The best order of 8 unequal screened charges in a linear harmonic trap

8 classical particles move on the x axis: 3 of kind A (charge q = 4, trap energy 2x²), 3 of kind B (charge q = 6, trap energy 3x²) and 2 of kind C (charge q = 9, trap energy 4.5x²). A pair at distance r adds qq′ exp(−r)/r. Find the order in the ground state, and enclose its energy E₀.

Bounds, including the cost of other orders, are rounded outwards (lower ones down, upper ones up), and the closest rival's energy down and its slack up. Percentages come from the printed bounds.

Clusters first. Write each trap energy as kx²/2. The k total 48, so Lagrange's identity bounds the trap energy below by Σ_pairs kk′r²/96, and each pair can be minimized alone.
pair | number | energy | best r | minimum
AA | 3 | (1/6)r² + 16 exp(−r)/r | 2.435 | 1.5638
AB | 9 | (1/4)r² + 24 exp(−r)/r | 2.435 | 2.3457
AC | 6 | (3/8)r² + 36 exp(−r)/r | 2.435 | 3.5185
BB | 3 | (3/8)r² + 36 exp(−r)/r | 2.435 | 3.5185
BC | 6 | (9/16)r² + 54 exp(−r)/r | 2.435 | 5.2778
CC | 1 | (27/32)r² + 81 exp(−r)/r | 2.435 | 7.9167
So E₀ ≥ 97.05. The sum of a triple's three such pair energies has the minimum (certified as below) AAA 6.219 (×1), ABA 7.981 (×9), ACA 10.497 (×6), ABB 10.645 (×9), ACB 13.855 (×18), ACC 18.782 (×3), BBB 13.992 (×1), BCB 17.957 (×6), BCC 23.952 (×3). Each pair lies in 6 triples, and dividing the total by 6 gives E₀ ≥ 122.69. The 70 clusters of 4, divided by 15, give 146.32. The 56 clusters of 5, divided by 20, give 166.84.

In a fixed order each pair energy is convex in x′ − x, so it lies above its tangent at trial positions, a constant force qq′ e⁻ʳ(1 + r)/r². The particles then decouple. With G the net force on one from the others, minimizing kx²/2 − Gx gives E ≥ E_trial − Σ (kx − G)²/(2k) for that whole order. Take AABCCBBA at −3.83, −2.83, −1.87, −0.74, 0.47, 1.58, 2.63, 3.77. For each later particle, a row gives the distance, the pair energy and the force on that particle.
A₁ | 1, 5.886, 11.77214 | 1.96, 1.725, 2.6048 | 3.09, 0.53, 0.70168 | 4.3, 0.114, 0.14002 | 5.41, 0.02, 0.0235 | 6.46, 0.006, 0.00671 | 7.6, 0.001, 0.00119
A₂ | 0.96, 9.572, 19.54349 | 2.09, 2.13, 3.14987 | 3.3, 0.402, 0.52429 | 4.41, 0.066, 0.08115 | 5.46, 0.019, 0.02212 | 6.6, 0.003, 0.0038
B₃ | 1.13, 15.437, 29.09804 | 2.34, 2.223, 3.17292 | 3.45, 0.331, 0.42728 | 4.5, 0.089, 0.10862 | 5.64, 0.015, 0.0178
C₄ | 1.21, 19.962, 36.45946 | 2.32, 2.287, 3.27335 | 3.37, 0.551, 0.71457 | 4.51, 0.088, 0.10726
C₅ | 1.11, 16.033, 30.47638 | 2.16, 2.883, 4.21791 | 3.3, 0.402, 0.52429
B₆ | 1.05, 11.998, 23.4244 | 2.19, 1.226, 1.78652
B₇ | 1.14, 6.733, 12.6392
particle | G | kx | slack
A₁ | −15.25004 | −15.32 | 0.00061
A₂ | −11.55258 | −11.32 | 0.0068
B₃ | −10.67637 | −11.22 | 0.025
C₄ | −7.60505 | −6.66 | 0.050
C₅ | 5.07811 | 4.23 | 0.040
B₆ | 9.07074 | 9.48 | 0.014
B₇ | 15.85513 | 15.78 | 0.00047
A₈ | 15.08006 | 15.08 | 4.5×10⁻¹⁰
The rows' pair energies sum to 8.282 + 12.192 + 18.095 + 22.888 + 19.318 + 13.224 + 6.733, and the trap adds 115.970. The minimum for AABCCBBA is therefore in [216.56, 216.71].

trial for AABCCBBA | lower | upper | gap/E₀
equal spacing 1.1 from −3.95, matched to the equilibrium | 189 | 219 | 14%
equilibrium rounded to 0.1 | 203 | 218 | 6.9%
equilibrium rounded to 0.01 | 216.56 | 216.71 | 0.069%
equilibrium rounded to 0.001 | 216.6985 | 216.6999 | 0.00065%
Measured from the final upper bound, the cluster bounds leave 55%, 43%, 32% and 23%.

The closest rival, AABBCCBA, taken at −3.86, −2.87, −1.91, −0.93, 0.14, 1.37, 2.58, 3.73, has the unbalanced forces −0.125, 0.351, −0.184, −0.603, 0.295, 0.592, −0.275, −0.079, so it can't go below its energy less its slack, 217.361 − 0.082 = 217.279. Certifying all 280 orders (up to reflection) at their equilibria, in interval arithmetic, took 0.5 s. The table has the lowest 14 and the highest two.
rank | order | spacings | E, at least
1 | AABCCBBA | 1.00, 0.96, 1.12, 1.22, 1.11, 1.05, 1.14 | 216.6998
2 | AABBCCBA | 0.99, 0.96, 0.98, 1.08, 1.23, 1.20, 1.15 | 217.357
3 | AABCBCBA | 1.00, 0.96, 1.12, 1.07, 1.09, 1.20, 1.15 | 217.498
4 | ABACCBBA | 1.13, 0.93, 1.00, 1.21, 1.10, 1.05, 1.14 | 217.675
5 | AACBCBBA | 1.01, 1.11, 1.10, 1.07, 1.10, 1.05, 1.14 | 217.71
6 | AACCBBBA | 1.01, 1.11, 1.25, 1.07, 0.96, 1.04, 1.14 | 217.82
7 | ABABCCBA | 1.13, 0.92, 0.86, 1.07, 1.23, 1.20, 1.15 | 218.45
8 | ABACBCBA | 1.13, 0.92, 0.99, 1.07, 1.09, 1.20, 1.15 | 218.48
9 | AABCCBAB | 1.00, 0.96, 1.12, 1.21, 1.10, 0.92, 1.04 | 218.62
10 | AACBBCBA | 1.00, 1.11, 1.09, 0.93, 1.08, 1.20, 1.15 | 218.67
11 | ABBCACBA | 1.14, 1.05, 1.10, 0.95, 0.97, 1.20, 1.15 | 218.82
12 | ABBACCBA | 1.13, 1.04, 0.85, 0.95, 1.23, 1.20, 1.15 | 218.87
13 | AABBCCAB | 0.99, 0.96, 0.98, 1.07, 1.23, 1.07, 1.05 | 219.16
14 | AAACCBBB | 0.99, 0.84, 1.02, 1.22, 1.09, 1.01, 1.18 | 219.18
279 | CBAABABC | 1.22, 0.84, 0.70, 0.79, 0.81, 0.84, 1.22 | 236.11
280 | CBAAABBC | 1.22, 0.84, 0.70, 0.69, 0.80, 0.96, 1.23 | 236.53
The first equilibrium's energy is at most 216.6999. So 216.6998 ≤ E₀ ≤ 216.6999, and the ground state is AABCCBBA. Any inequivalent order costs at least 0.65 more, about 0.30% of E₀.